Intermediate Hamiltonians for a potential that changes its power in two dimensions

In the continuum in two dimensions, H = −∇² + V(r) (ħ = 1, mass ½), with V(r) = 4(1 + r²)^(3/2). Bound the lowest level E with m = 0 and with |m| = 1, by splitting off a solvable harmonic Hamiltonian H₀ and projecting the rest on N functions. Errors, in brackets, are relative to the kinetic energy.

Bounds are rounded outwards (lower ones down, upper ones up). Errors come from the printed numbers; those marked "under" are worst cases, rounded up.

Write H = H₀ + W with W > 0. By Cauchy–Schwarz, W ≥ Σ|i⟩(B⁻¹)ᵢⱼ⟨j| for any N functions, where Bᵢⱼ = ⟨i|1/W|j⟩. Bazley takes H₀'s lowest eigenstates, so the levels are bounded below by those of an N×N matrix, but capped at the first level of H₀ that is left out. Ritz's upper bound uses ⟨i|W|j⟩ in place of B⁻¹. Integrals and eigenvalues are enclosed in interval arithmetic, and errors are measured from the middle of a validated node count's interval. The tables give that matrix's lowest eigenvalue (the lower end of its enclosure), the cap, and the resulting bounds.

For m = 0, 9.27487688 < E < 9.27487689, with a kinetic energy near 2.79, and the next level is between 20.898118 and 20.898119, with a kinetic energy near 9.23. The base potential 2.7 + 6.25r² leaves W = −2.7 − 6.25r² + 4(1 + r²)^(3/2). H₀'s levels begin 7.7, 17.7 and 27.7, and its first two reduced radial functions are √r e^(−5r²/4) and (1 − 5r²/2)√r e^(−5r²/4). In the first, ⟨1/W⟩ ≈ 0.6758465, whose inverse 1.47963 replaces ⟨W⟩ ≈ 1.61539. For N = 2, with normalized functions, B ≈ [[0.675847, 0.137845], [0.137845, 0.419170]] and B⁻¹ ≈ [[1.58600, −0.521560], [−0.521560, 2.55718]].
N | matrix's lowest | cap | lower | Ritz | lower, next level
1 | 9.1796 | 17.7 | 9.179 (3.4%) | 9.316 (1.5%) | 17.70 (35%)
2 | 9.2613 | 27.7 | 9.261 (0.50%) | 9.2766 (0.062%) | 20.28 (6.7%)
3 | 9.27295 | 37.7 | 9.2729 (0.071%) | 9.27522 (0.012%) | 20.881 (0.19%)
4 | 9.2748373 | 47.7 | 9.274837 (0.0014%) | 9.274888 (0.00040%) | 20.883 (0.16%)
6 | 9.274876715 | 67.7 | 9.27487671 (6.3×10⁻⁶%) | 9.274876915 (1.1×10⁻⁶%) | 20.898085 (0.00036%)

Lowering the base to 6.25r² − 12 makes W more nearly constant, but lowers the caps. In its lowest state, ⟨1/W⟩ ≈ 0.0613998, whose inverse 16.2867 replaces ⟨W⟩ ≈ 16.3154. For N = 2, with normalized functions, B ≈ [[0.0613997789, 0.00219894395], [0.00219894395, 0.0555236322]] and B⁻¹ ≈ [[16.309837, −0.64593066], [−0.64593066, 18.035930]].
N | matrix's lowest | cap | lower | Ritz | lower, next level
1 | 9.2867 | 3 | 3.00 (225%) | 9.316 (1.5%) | 3.0 (194%)
2 | 9.274363 | 13 | 9.27436 (0.019%) | 9.2766 (0.062%) | 13.00 (86%)
3 | 9.274665 | 23 | 9.27466 (0.0078%) | 9.27522 (0.012%) | 20.8966 (0.016%)
4 | 9.27486866 | 33 | 9.2748686 (0.00030%) | 9.274888 (0.00040%) | 20.8966 (0.016%)
6 | 9.2748768465 | 53 | 9.274876846 (1.4×10⁻⁶%) | 9.274876916 (1.1×10⁻⁶%) | 20.8981083 (0.00011%)
The cap sets the lower bound on E at N = 1.
The lowered base gives the better lower bound on E at N = 2, 3, 4 and 6.

For |m| = 1, 14.84023940 < E < 14.84023941, with a kinetic energy near 5.81, and the next level is between 27.09194 and 27.09196, with a kinetic energy near 12.7. With the base 2.7 + 6.25r², H₀'s levels begin 12.7, 22.7 and 32.7, and its first two reduced radial functions are r^(3/2) e^(−5r²/4) and (1 − 5r²/4)r^(3/2) e^(−5r²/4). In the first, ⟨1/W⟩ ≈ 0.538002, whose inverse 1.85873 replaces ⟨W⟩ ≈ 2.30000. For N = 2, with normalized functions, B ≈ [[0.538002, 0.181498], [0.181498, 0.360454]] and B⁻¹ ≈ [[2.23907, −1.12743], [−1.12743, 3.34197]].
N | matrix's lowest | cap | lower | Ritz | lower, next level
1 | 14.559 | 22.7 | 14.55 (5.0%) | 15.01 (2.9%) | 22.7 (35%)
2 | 14.8257 | 32.7 | 14.825 (0.26%) | 14.8417 (0.025%) | 26.15 (7.4%)
3 | 14.83465 | 42.7 | 14.8346 (0.097%) | 14.84123 (0.017%) | 27.063 (0.23%)
4 | 14.839955 | 52.7 | 14.83995 (0.0050%) | 14.840309 (0.0012%) | 27.070 (0.17%)
6 | 14.840238885 | 72.7 | 14.84023888 (9.0×10⁻⁶%) | 14.840239462 (9.8×10⁻⁷%) | 27.09174 (0.0017%)

Lowering the base to 6.25r² − 12 makes W more nearly constant, but lowers the caps. In its lowest state, ⟨1/W⟩ ≈ 0.0592008, whose inverse 16.8917 replaces ⟨W⟩ ≈ 17.0000. For N = 2, with normalized functions, B ≈ [[0.059200835, 0.0041550631], [0.0041550631, 0.052013960]] and B⁻¹ ≈ [[16.986894, −1.3569745], [−1.3569745, 19.334008]].
N | matrix's lowest | cap | lower | Ritz | lower, next level
1 | 14.8917 | 8 | 8.00 (118%) | 15.01 (2.9%) | 8.0 (150%)
2 | 14.839519 | 18 | 14.83951 (0.013%) | 14.8417 (0.025%) | 18.0 (72%)
3 | 14.839640 | 28 | 14.83964 (0.010%) | 14.84123 (0.017%) | 27.0895 (0.019%)
4 | 14.8401845 | 38 | 14.840184 (0.00095%) | 14.840309 (0.0012%) | 27.0899 (0.016%)
6 | 14.840239297 | 58 | 14.84023929 (2.0×10⁻⁶%) | 14.840239463 (1.0×10⁻⁶%) | 27.091895 (under 0.0006%)
The cap sets the lower bound on E at N = 1.
The lowered base gives the better lower bound on E at N = 2, 3, 4 and 6.

Where the rounded working above lands on a short decimal, the bound is taken one unit further out, to allow for the digits not shown.